Bounds on the magnetization curve of the spin-1/2 Heisenberg antiferromagnet on the triangle-decorated body-centred cubic lattice, J = (1, 3/4)

Spins 1/2 sit on the infinite body-centred cubic lattice with an extra site joined to both ends of every bond. Its 3D cell has five sites (A, B1 to B4), and A(1,0,0) is A shifted by (1,0,0) cells. Each cell's twelve bonds form two symmetry classes:
class 1, J₁ = 1: A–A(1,0,0), A–A(0,1,0), A–A(0,0,1), A–A(1,1,1) (original bonds, making a connected net)
class 2, J₂ = 3/4: A–B1, A–B1(0,0,−1), A–B2, A–B2(1,0,0), A–B3, A–B3(−1,−1,−1), A–B4, A–B4(0,1,0) (making a connected net)
H = Σ J Sᵢ·Sⱼ − h Σ Sᶻᵢ counts each bond once, with ħ = 1. Bound the ground-state energy per site e at every h ≥ 0, and the field h* at which all spins become polarized.

Decimal bounds and ranges are rounded outwards (lower ends down, upper ends up), the cone's coefficient of sin²θ up and its highest h down. Gaps and the trial energy's size come from the rounded bounds.

Let c₁, c₂ be the mean of ⟨S·S⟩ over each class, and m that of ⟨Sᶻ⟩, which by site letter is m = (1/5)m(A) + (4/5)m(B). Then e = (4/5)c₁ + (6/5)c₂ − hm. A piece with total spin T has Tᶻ ≤ T, so any rising line under its levels, plotted against T, is an operator inequality in Tᶻ. Averaged over the piece's symmetry copies, it holds for these means in any state. S₁, S₂, … are a piece's spins as listed, and a sum of spins shares its letter with its quantum number.

The bond A–A(1,0,0) has levels −3/4, 1/4 at T = 0, 1, so c₁ ≥ max[−3/4, 2m(A) − 3/4].
The bond A–B1 likewise gives c₂ ≥ max[−3/4, m(A) + m(B) − 3/4].
(a) On the triangle {A, B1, A(0,0,1)}, T = S₁+S₂+S₃ gives S₁·S₂ + S₁·S₃ + S₂·S₃ = (1/2)T(T+1) − 9/8. Its lowest level for each T is −3/4, 3/4 at T = 1/2, 3/2, and Tᶻ averages to 2m(A) + m(B). So
  c₁ + 2c₂ ≥ max[−3/4, 3m(A) + (3/2)m(B) − 3/2].
(b) On the eight-arm star {A, A(1,0,0), A(−1,0,0), A(0,1,0), A(0,−1,0), A(0,0,1), A(0,0,−1), A(1,1,1), A(−1,−1,−1)}, K = S₂+…+S₉ and T = S₁+K give S₁·K = (1/2)T(T+1) − (1/2)K(K+1) − 3/8. Its lowest level for each T is −1, −3/2, −2, −5/2, 2 at T = 1/2, 3/2, 5/2, 7/2, 9/2, and Tᶻ averages to 9m(A). So
  8c₁ ≥ max[−5/2, (81/2)m(A) − 73/4].
(c) The eight-arm star {A, B1, B2, B3, B4, B1(0,0,−1), B2(1,0,0), B4(0,1,0), B3(−1,−1,−1)} has the levels of (b), and Tᶻ averages to m(A) + 8m(B). So
  8c₂ ≥ max[−5/2, (9/2)m(A) + 36m(B) − 73/4].

Minimizing e under these, with c₁ ≤ 1/4, c₂ ≤ 1/4, |m(A)| ≤ 1/2 and |m(B)| ≤ 1/2, gives a broken line:
h | optimal c₁, c₂ | optimal m(A), m(B) | e ≥
0 to 81/16 | −5/16, −7/32 | 1/45, 41/90 | −41/80 − (83/225)h
81/16 to 9 | −5/16, 13/160 | 1/5, 1/2 | −61/400 − (11/25)h
9 to 11 | −5/16, 7/64 | 7/32, 1/2 | −19/160 − (71/160)h
above 11 | 1/4, 1/4 | 1/2, 1/2 | 1/2 − (1/2)h
As e is concave in h, and its slope is at least −1/2, only the corners need proof, each by a positive combination of the inequalities:
  h = 0: e = (3/5)(c₁ + 2c₂) + (1/5)c₁ ≥ −9/20 − 1/16 = −41/80
  h = 81/16: e = (9/100)(2c₁ + 4c₂ − 6m(A) − 3m(B)) + (31/50)c₁ + (21/400)(16c₂ − 9m(A) − 72m(B)) ≥ −27/100 − 31/160 − 1533/800 = −119/50
  h = 9: e = (63/10)(−m(B)) + (3/10)(2c₁ + 4c₂ − 6m(A) − 3m(B)) + (1/5)c₁ ≥ −63/20 − 9/10 − 1/16 = −329/80
  h = 11: e = (79/10)(−m(B)) + (1/5)(c₁ − 2m(A)) + (3/10)(2c₁ + 4c₂ − 6m(A) − 3m(B)) ≥ −79/20 − 3/20 − 9/10 = −5

Trial states give upper bounds. In the cone state the spins have azimuth 0° at A, 110° at B1, 110° at B2, 110° at B3, 245° at B4, advancing by 135°, 225° and 225° per cell along the axes, and one polar angle θ. So e ≤ −0.2561 sin²θ + (1/2) cos²θ − (1/2)h cos θ, which is least at cos θ ≈ 0.3306 h, up to 1.
State 1 has A down and the rest up: c₁ = 1/4, c₂ = −1/4 and m = 3/10, so e ≤ −1/10 − (3/10)h.
State 2 has all spins up: c₁ = 1/4, c₂ = 1/4 and m = 1/2, so e ≤ 1/2 − (1/2)h.

The pieces are added one at a time below. Gaps are relative to 0.256, the size of the trial energy at h = 0. The last column is what the inequalities allow once e is at most the trial energy, before that is rounded.
h | e ≥ from bonds | with (a) | with (b) | with (c) | e ≤ | gap | m over its saturated value
0 | −1.500 | −0.600 | −0.513 | −0.513 | −0.256 (cone) | 100% | ≤ 0.84
2 | −2.100 | −1.400 | −1.313 | −1.251 | −0.700 (state 1) | 215% | 0.18 to 0.96
4 | −2.700 | −2.200 | −2.113 | −1.989 | −1.500 (state 2) | 191% | 0.49 to 1.00
6 | −3.300 | −3.000 | −2.913 | −2.793 | −2.500 (state 2) | 114% | 0.66 to 1.00
8 | −4.100 | −3.800 | −3.713 | −3.673 | −3.500 (state 2) | 68% | 0.76 to 1.00
10 | −4.900 | −4.600 | −4.557 | −4.557 | −4.500 (state 2) | 22% | 0.85 to 1.00

Above h = 11 the lower bound equals the polarized state's energy, so h* ≤ 11. The cone is lower than that state up to h = 3.024. Small tilts εu, with u = 1, 0, 0, 0, 0 on A, B1, B2, B3, B4 and reversed with each step along the first, second or third axis, do better. As Σ(uᵢ − uⱼ)² is 16 and 8 by class, they change a cell's energy by ε²/2 times hΣSᵢuᵢ² − ΣJSᵢSⱼ(uᵢ − uⱼ)² = (1/2)h − 11/2, which is negative for h < 11. So h* = 11 exactly.